Spectral gap of a quantum graph with 13 vertices and 19 wires

The wires are FG, GK, HJ, JK, JL of length 1; BE, CF, CI, DL, EH, KL of length 2; AB, AD, AH, BC, DK, EM, FI, GI of length 4. The Hamiltonian is −d²/dx², with ψ continuous and outgoing slopes that add up to zero at each vertex, so λ₁ = 0. Bound the gap λ₂. How far does it rise when two vertices are merged?

Bounds are rounded outwards (lower ones down, upper ones up). Percentages and ratios come from the printed bounds.

Cutting EM disconnects the graph, so rearrangement compares it only with an interval of the same length 49 (Nicaise): λ₂ ≥ π²/2401 ≥ 0.00411.

From above, take ψ linear on each wire, with A = 6, B = 4, C = −8, D = 2, E = 7, F = −8, G = −6, H = 4, I = −10, J = 1, K = −1, L = 1, M = 12.

wire | ℓ | ∫ψ′² | ∫ψ | ∫ψ²
AB | 4 | 1 | 20 | 304/3
AD | 4 | 4 | 16 | 208/3
AH | 4 | 1 | 20 | 304/3
BC | 4 | 36 | −8 | 64
BE | 2 | 9/2 | 11 | 62
CF | 2 | 0 | −16 | 128
CI | 2 | 2 | −18 | 488/3
DK | 4 | 9/4 | 2 | 4
DL | 2 | 1/2 | 3 | 14/3
EH | 2 | 9/2 | 11 | 62
EM | 4 | 25/4 | 38 | 1108/3
FG | 1 | 4 | −7 | 148/3
FI | 4 | 1 | −36 | 976/3
GI | 4 | 4 | −32 | 784/3
GK | 1 | 25 | −7/2 | 43/3
HJ | 1 | 9 | 5/2 | 7
JK | 1 | 4 | 0 | 1/3
JL | 1 | 0 | 1 | 1
KL | 2 | 2 | 0 | 2/3
all | 49 | 111 | 4 | 1788

With its mean removed, λ₂ ≤ 111/(1788 − 4²/49) = 5439/87596 ≤ 0.06210.

On all such functions, ∫ψ′² − 0.06∫ψ² has the diagonal (0.51, 0.8, 1.09, 0.8, 1.09, 1.61, 2.13, 1.61, 0.8, 2.94, 2.59, 1.9, 0.17) and the off-diagonals −1.01 for ℓ = 1, −0.52 for ℓ = 2 and −0.29 for ℓ = 4. Of its pivots 0.510, 0.635, 0.958, 0.586, 0.565, 1.29, 1.34, 0.308, −0.916, 2.04, 2.69, 0.724, 0.015, one is negative, so these functions' gap exceeds 0.06. The rest of a general ψ vanishes at the vertices, adds its energy without a cross term, and costs at least π²/16. By Cauchy–Schwarz, 1/λ₂ ≤ 1/0.06 + 16/π², so λ₂ ≥ 0.05468. Dividing the wires into equal elements, the same two arguments give:

length | nodes | lower | upper | width/upper | time
1 | 43 | 0.05765 | 0.05800 | 0.60% | 2 ms
1/2 | 92 | 0.057704 | 0.057790 | 0.15% | 7 ms
1/4 | 190 | 0.057716 | 0.057738 | 0.038% | 30 ms
1/8 | 386 | 0.0577188 | 0.0577242 | 0.0094% | 0.2 s

On a wire of length ℓ, a solution of energy k² is fixed by its end values, which allows an exact count. The number of levels below k² is Σ⌊kℓ/π⌋ plus the number of negative Gaussian pivots of the vertex matrix with diagonal Σ cot kℓ and off-diagonals −1/sin kℓ.

Here every kℓ is below π, so only the pivots count.

k | pivots, A to M | count
0.24024 | 2.10, 2.61, 3.96, 2.38, 2.29, 5.35, 5.56, 0.863, −6.16, 8.36, 10.8, 2.79, 0.00025 | 1
0.24025 | 2.10, 2.61, 3.96, 2.38, 2.29, 5.35, 5.56, 0.862, −6.17, 8.36, 10.8, 2.79, −1.5×10⁻⁵ | 2

The count alone gives 0.0577152 ≤ λ₂ ≤ 0.0577201, and its lower bound is 14 times the first one. The elements' best lower bound is sharper, so in all 0.0577188 ≤ λ₂ ≤ 0.0577201.

Merging is one constraint, so the new gap lies between λ₂ and λ₃. The same count gives λ₃ ≤ 0.08360, and is repeated for eight of the 78 pairs, starting where the trial ψ differs most.

merged | trial ψ at its vertices | new λ₂ ≥ | new λ₂ ≤ | change of midpoint
I with M | −10, 12 | 0.075988 | 0.075989 | +32%
H with I | 4, −10 | 0.078460 | 0.078461 | +36%
J with M | 1, 12 | 0.062422 | 0.062424 | +8.1%
I with K | −10, −1 | 0.067276 | 0.067278 | +17%
E with J | 7, 1 | 0.062145 | 0.062146 | +7.7%
B with E | 4, 7 | 0.060395 | 0.060396 | +4.6%
C with I | −8, −10 | 0.059915 | 0.059916 | +3.8%
J with L | 1, 1 | 0.057818 | 0.057819 | +0.17%

Among these, the largest rise is 36%, for H with I.